Does a sum of classical squares stay positive?

(a) On the line, with [x, p] = i, let H be the Weyl-ordered operator with the symbol h = (x² + p²)² + (1/2)x². Prove or refute the claim H ≥ 0, and enclose E₀, the infimum of ⟨H⟩.
(b) As in (a), with h = (x² + p²)² + x².
(c) As in (a), with h = (x² + p²)² + 4x².

Bounds are rounded outwards (lower ones down, upper ones up). Gaps and percentages come from the rounded numbers as printed.

(a) Expanded, h = x⁴ + 2x²p² + p⁴ + x²/2. Weyl ordering turns x²p² into px²p − 1/2. So H = p⁴ + 2px²p + x⁴ + (1/2)x² − 1.

H is real, so take ψ real. Products are reduced by parts: ∫fψψ′ = −½∫f′ψ², ∫fψ′ψ″ = −½∫f′ψ′² and ∫fψψ″ = ∫(½f″ψ² − fψ′²).

The squares
  ‖ψ″ − x²ψ + ψ‖² = ⟨p⁴ + 2px²p − 2p² + x⁴ − 2x² − 1⟩
  2‖ψ′ + (67/60)xψ‖² = ⟨2p² + (4489/1800)x² − 67/30⟩
  (11/1800)‖xψ‖² = ⟨(11/1800)x²⟩
add up to ⟨H − 67/30⟩, so E₀ ≥ 67/30 > 2.2333.

The state e^(−x²/2) has ⟨p⁴⟩ = 3/4, ⟨px²p⟩ = 3/4, ⟨x⁴⟩ = 3/4 and ⟨x²⟩ = 1/2, so E₀ ≤ 3/4 + 3/2 + 3/4 + 1/4 − 1 = 9/4 = 2.25.

So 2.2333 ≤ E₀ ≤ 2.2500, a gap of 0.74% of |E₀|. Numerically (uncertified) E₀ ≈ 2.24500. On the same scale the lower bound misses it by 0.52%, and the upper by 0.22%. The claim holds here. It can fail: the symbol x²p² gives px²p − 1/2, whose infimum is −1/4.

(b) Expanded, h = x⁴ + 2x²p² + p⁴ + x². So H = p⁴ + 2px²p + x⁴ + x² − 1.

The squares
  ‖ψ″ − x²ψ + ψ‖² = ⟨p⁴ + 2px²p − 2p² + x⁴ − 2x² − 1⟩
  2‖ψ′ + (39/32)xψ‖² = ⟨2p² + (1521/512)x² − 39/16⟩
  (15/512)‖xψ‖² = ⟨(15/512)x²⟩
add up to ⟨H − 39/16⟩, so E₀ ≥ 39/16 = 2.4375.

Mixing xψ′ into the squares does better:
  ‖ψ″ + x²ψ + 2xψ′ + (27/25)ψ‖² = ⟨p⁴ + 2px²p − (104/25)p² + x⁴ − (96/25)x² + 629/625⟩
  (104/25)‖ψ′ + (14/13)xψ‖² = ⟨(104/25)p² + (1568/325)x² − 112/25⟩
  (1/65)‖xψ‖² = ⟨(1/65)x²⟩
These add up to ⟨H − 1546/625⟩, so E₀ ≥ 1546/625 = 2.4736.

The state e^(−9x²/16) has ⟨p⁴⟩ = 243/256, ⟨px²p⟩ = 3/4, ⟨x⁴⟩ = 16/27 and ⟨x²⟩ = 4/9, so E₀ ≤ 243/256 + 3/2 + 16/27 + 4/9 − 1 = 17185/6912 < 2.4863.

So 2.4736 ≤ E₀ ≤ 2.4863, a gap of 0.51% of |E₀|. Numerically (uncertified) E₀ ≈ 2.48076. On the same scale the lower bounds 2.4375 and 2.4736 miss it by 1.7% and 0.29%, and the upper by 0.22%. The claim holds here.

(c) Expanded, h = x⁴ + 2x²p² + p⁴ + 4x². So H = p⁴ + 2px²p + x⁴ + 4x² − 1.

The squares
  ‖ψ″ − x²ψ + (7/6)ψ‖² = ⟨p⁴ + 2px²p − (7/3)p² + x⁴ − (7/3)x² − 23/36⟩
  (7/3)‖ψ′ + (23/14)xψ‖² = ⟨(7/3)p² + (529/84)x² − 23/6⟩
  (1/28)‖xψ‖² = ⟨(1/28)x²⟩
add up to ⟨H − 125/36⟩, so E₀ ≥ 125/36 > 3.4722.

Mixing xψ′ into the squares does better:
  ‖ψ″ + x²ψ + 2xψ′ + (4/3)ψ‖² = ⟨p⁴ + 2px²p − (14/3)p² + x⁴ − (10/3)x² + 10/9⟩
  (14/3)‖ψ′ + (5/4)xψ‖² = ⟨(14/3)p² + (175/24)x² − 35/6⟩
  (1/24)‖xψ‖² = ⟨(1/24)x²⟩
These add up to ⟨H − 67/18⟩, so E₀ ≥ 67/18 > 3.7222.

The state e^(−2x²/3) has ⟨p⁴⟩ = 4/3, ⟨px²p⟩ = 3/4, ⟨x⁴⟩ = 27/64 and ⟨x²⟩ = 3/8, so E₀ ≤ 4/3 + 3/2 + 27/64 + 3/2 − 1 = 721/192 < 3.7553.

So 3.7222 ≤ E₀ ≤ 3.7553, a gap of 0.88% of |E₀|. Numerically (uncertified) E₀ ≈ 3.74803. On the same scale the lower bounds 3.4722 and 3.7222 miss it by 7.4% and 0.69%, and the upper by 0.19%. The claim holds here.